The low levels of Li₄H₄¹⁵⁺ as a 4-pointed star

Nuclei 1–4 (charge 1) are at height z = 0, 0.7 from the z axis, at azimuths 0°, 90°, 180° and 270°; nuclei 5–8 (charge 3) are at height z = 0, 1.1 from the z axis, at azimuths 45°, 135°, 225° and 315°. They are held fixed. An electron in ℝ³, at distances r₁, …, r₈ from them, has H = −½Δ − 1/r₁ − 1/r₂ − 1/r₃ − 1/r₄ − 3/r₅ − 3/r₆ − 3/r₇ − 3/r₈ in atomic units. Which levels lie below −8.82, and in what order?

Bounds are rounded outwards (lower ones down, upper ones up). Gaps come from the printed bounds.

The point group D₄h makes the sites within {1–4} and {5–8} equivalent. Its 10 symmetry sectors are named here by a function that belongs to each, about the centroid, (s) being the invariant one and φ the azimuth; (x,y) and (xz) are 2-fold. The second level of (s) is called 2(s). One s orbital on each of the 8 sites spans 2×(s), 2×(x,y), (xy) and (x²−y²), and the 24 p orbitals span 2×(s), 4×(x,y), 2×(z), 2×(xy), 2×(xz), 2×(x²−y²), (xyz), (z(x²−y²)) and 2×(sin 4φ).

The table gives the distances Rᵢⱼ and, from their unrounded values, the potential of the other charges Zⱼ and ⟨H⟩ (rounded up) in each nucleus's own 1s orbital.
site | to 1 | to 2 | to 3 | to 4 | to 5 | to 6 | to 7 | to 8 | Σ Zⱼ/Rᵢⱼ | 1s energy
1 | 0 | 0.990 | 1.4 | 0.990 | 0.782 | 1.67 | 1.67 | 0.782 | 14.0 | −10.6
5 | 0.782 | 0.782 | 1.67 | 1.67 | 0 | 1.56 | 2.2 | 1.56 | 8.98 | −13.3

By Birman–Schwinger, the levels below −(4.2)²/2 are as many as the eigenvalues above 4.2 of Σ ZᵢPᵢₙ/n, where Zᵢ is site i's charge and Pᵢₙ projects on its shell n of Sturmians (hydrogen orbitals with exponent 4.2) in the inner product of −½Δ + 8.82. Past shell N, replacing 1/n by 0 can only lower that count, and by 1/(N+1) only raise it. The larger count is finite once 16/(N+1) < 4.2, from N = 3 on. Interval arithmetic gives these numbers of levels in each sector, and of states in all:
N | (s) | (x,y) | (z) | (xy) | (x²−y²) | others | states | time
2 | ≥0 | ≥0 | ≥0 | ≥0 | ≥0 | ≥0 | ≥0 | 6 ms
3 | 1–8 | 0–10 | 0–3 | 0–5 | 0–4 | 0–9 | 1–53 | 20 ms
4 | 1–3 | 1–4 | 0–1 | 0–2 | 0–1 | 0–2 | 3–18 | 30 ms
6 | 2 | 1–2 | 1 | 1 | 1 | 0 | 7–9 | 50 ms
8 | 2 | 1–2 | 1 | 1 | 1 | 0 | 7–9 | 0.1 s
12 | 2 | 2 | 1 | 1 | 1 | 0 | 9 | 0.9 s
So exactly 9 states, not counting spin, lie below −8.82.

Moving the exponent from 4.2 until a count changes encloses each level E.
level | N=4 (70 ms) | N=8 (0.2 s) | N=13 (1.5 s) | functions | last gap/(−E)
1(s) | [−16.9, −12.7] | [−15.09, −14.79] | [−15.001, −14.933] | 504 | 0.5%
2(s) | [−13.3, −7.0] | [−11.13, −10.45] | [−10.93, −10.78] | 504 | 1%
1(x,y) | [−16.6, −10.2] | [−14.07, −13.52] | [−13.90, −13.77] | 910 | 0.9%
2(x,y) | [−11.7, −4.4] | [−9.52, −8.74] | [−9.30, −9.15] | 910 | 2%
1(z) | [−10.6, −8.2] | [−10.158, −10.116] | [−10.1509, −10.1475] | 406 | 0.03%
1(xy) | [−16.5, −8.2] | [−13.30, −12.42] | [−13.03, −12.81] | 455 | 2%
1(x²−y²) | [−11.3, −5.9] | [−10.03, −9.89] | [−9.999, −9.984] | 455 | 0.2%
Of 19 pairs of levels in different sectors, these columns order 3, 19 and 19. N = 13 proves 1(s) < 1(x,y) < 1(xy) < 2(s) < 1(z) < 1(x²−y²) < 2(x,y).

The first excitation, to 1(x,y), costs between 1.03 and 1.24.

With all lengths times 0.5, N = 13 gives 1(s) in [−26.075, −26.052], 1(x,y) in [−21.153, −21.105], 1(xy) in [−16.63, −16.52], 2(s) in [−13.873, −13.852], 1(z) in [−15.7490, −15.7468], 1(x²−y²) in [−13.1847, −13.1771] and 2(x,y) in [−10.398, −10.381]. So on the way 2(s) crosses 1(z).